Moment hierarchy for a compass-type model on a bond-depleted ruby lattice, K = (0.5, 1)

Spins 1/2 with Pauli matrices σ = (X, Y, Z) sit on an infinite ruby lattice with 1/4 of its bonds removed. Its 2D cell has six sites (A1 to A3, B1 to B3), and B2(1,0) is B2 shifted by (1,0) cells. Each cell's nine bonds form two symmetry classes:
class 1, K₁ = 0.5: x-bonds A1–A2, A1–A3, A2–A3 (making triangles)
class 2, K₂ = 1: y-bonds A1–B1, A2–B2(1,0), A3–B3(0,−1); z-bonds A1–B2, A2–B3, A3–B1(1,−1) (making hexagons)
H = Σ K σᵞᵢσᵞⱼ counts each bond once. Here γ is the bond's own axis. Bound the ground-state energy per site, e.

Bounds and proved ranges are rounded outwards (lower ends down, upper ends up). Gaps and percentages come from the printed numbers.

Let k₁, k₂ be the means of ⟨σᵞσᵞ⟩ over each class. Then e = 0.25 k₁ + k₂. A symmetry that permutes the bonds' axes permutes X, Y and Z with them, by a rotation that includes time reversal if the permutation is odd. Squares give a first bound. Products are symmetrized, so that anticommuting strings cancel, and a string outside H is bounded by ±1.
Call A1 site 0 and A2, A3, B1, B2 sites 1 to 4, with T₁ = X₀X₁+X₀X₂ and T₂ = Y₀Y₃+Z₀Z₄. For V = 1.45 + 0.23 T₁ + T₂,
  0 ≤ V² = 2.1025 + 0.667 T₁ + 2.9 T₂ + 0.0529 T₁² + 0.46 T₁T₂ + T₂².
On average T₁ = 2k₁, T₂ = 2k₂, T₁² = 2 + 2k₁, T₁T₂ = 0 and T₂² = 2, so 1.4398 k₁ + 5.8 k₂ ≥ −4.2083.
Multiplying by 5/29 gives e ≥ −0.72557 + R, with the remainder R = 0.00176 k₁ (rounded away from zero). Since k₁ ≥ −1, R ≥ −0.00176. So e ≥ −0.7274.

Any state bounds e from above. These repeat a unit along the given cell vectors, perhaps with commuting or disjoint gates on top, so that interval arithmetic can evaluate them on the infinite lattice.
optimized unit | repeated by | e ≤
six unentangled spins | (1,0) (0,1) | −0.5 + 10⁻⁶
six spins with 9 commuting gates exp(−iθSᶻSᶻ), one a bond, in local axes | (1,0) (0,1) | −0.6442
one 12-site cluster | (1,0) (1,−2) | −0.6707
one 12-site cluster joined by two 4-site gates | (1,0) (1,−2) | −0.6840

The matrix ⟨P†Q⟩ over any list of operators is positive semidefinite in every state. A ground state averaged over symmetries keeps its energy, so entries can be equated under translations and 6 point operations, and many vanish or coincide by spin symmetries and time reversal. Optimizing over the remaining entries, or moments, is a semidefinite program, whose dual certificate is verified in interval arithmetic. Lists are centred on A1 and B1, with 1 included, and reach is the sum of an operator's sites' distances from the centre, in bonds. For example, with A1, A2, B1, B2 as sites 0 to 3, the matrix's real part includes
P \ Q | X₀ | X₁ | iY₀Z₃ | iZ₀Y₂
X₀ | 1 | k₁ | −k₂ | k₂
X₁ | k₁ | 1 | 0 | 0
iY₀Z₃ | −k₂ | 0 | 1 | 0
iZ₀Y₂ | k₂ | 0 | 0 | 1

rung | operators added (how many at each centre) | moments | e ≥ | relative gap to −0.6840 | uncertified k₁, k₂ | seconds
1 | X, Y, Z to reach 1 (15+9); H's own bond strings to reach 1 (4+2) | 2 | −0.7259 | 6.1% | −0.14, −0.69 | <0.1
2 | X, Y, Z to reach 8 (417+381); H's own bond strings to reach 16 (187+178) | 550 | −0.7259 | 6.1% | −0.14, −0.69 | 2
3 | other Pauli strings on bonds to reach 16 (1496+1424) | 556 | −0.7259 | 6.1% | −0.14, −0.69 | 2
4 | products of spins two steps apart to reach 15 (3051+2601) | 561 | −0.7258 | 6.1% | −0.14, −0.69 | 2
5 | three-spin products to reach 11 (2295+1377) | 1017 | −0.6877 | 0.54% | −0.15, −0.65 | 4
6 | three-spin products to reach 22 (9450+8127) | 2452 | −0.6877 | 0.54% | −0.15, −0.65 | 54
Three-spin products live on connected triples.

Starting from rung 5's −0.6877, each group of operators is either dropped or extended by one shell:
operators | e ≥ if dropped | next reach (how many) | moments | e ≥ if extended
X, Y, Z | −0.6877 | not run | – | –
H's own bond strings | −0.6879 | not run | – | –
other Pauli strings on bonds | −0.6877 | not run | – | –
products of spins two steps apart | −0.6877 | not run | – | –
three-spin products | −0.7258 | 12 (2889+2079) | 1166 | −0.6877
Dropping three-spin products costs most, 0.0381 or 1030% of that rung's gap.

Rung 5 raises the −0.7274 worked out above to −0.6877, with a separate certificate that isn't printed. So −0.6877 ≤ e ≤ −0.6840, which is 0.1840 to 0.1877 below the unentangled state's −0.5. Diagonalizing 12 sites with periods (1,0) (1,−2) gives an uncertified −0.6870. Minimizing and maximizing a mean under rung 5 and e ≤ −0.6840 bounds it too.
symmetry-averaged mean | rung 6, uncertified | best trial state | proved range
k₁ | −0.151 | −0.129 | −0.203 to −0.092
k₂ | −0.650 | −0.652 | −0.661 to −0.633

At other values of K₁, rung 5 and a state with commuting gates, its repeating unit and angles chosen afresh for each row, give these bounds, beside the rung's uncertified means:
K₁ | e ≥ | e ≤ | relative gap | k₁ | k₂
−0.1 | −0.6678 | −0.6259 | 6.7% | 0.04 | −0.67
0.1 | −0.6677 | −0.6259 | 6.7% | −0.04 | −0.67
0.3 | −0.6749 | −0.6325 | 6.7% | −0.10 | −0.66
0.7 | −0.7047 | −0.6598 | 6.8% | −0.19 | −0.64
0.9 | −0.7248 | −0.6783 | 6.9% | −0.21 | −0.63
1.3 | −0.7717 | −0.7217 | 6.9% | −0.25 | −0.61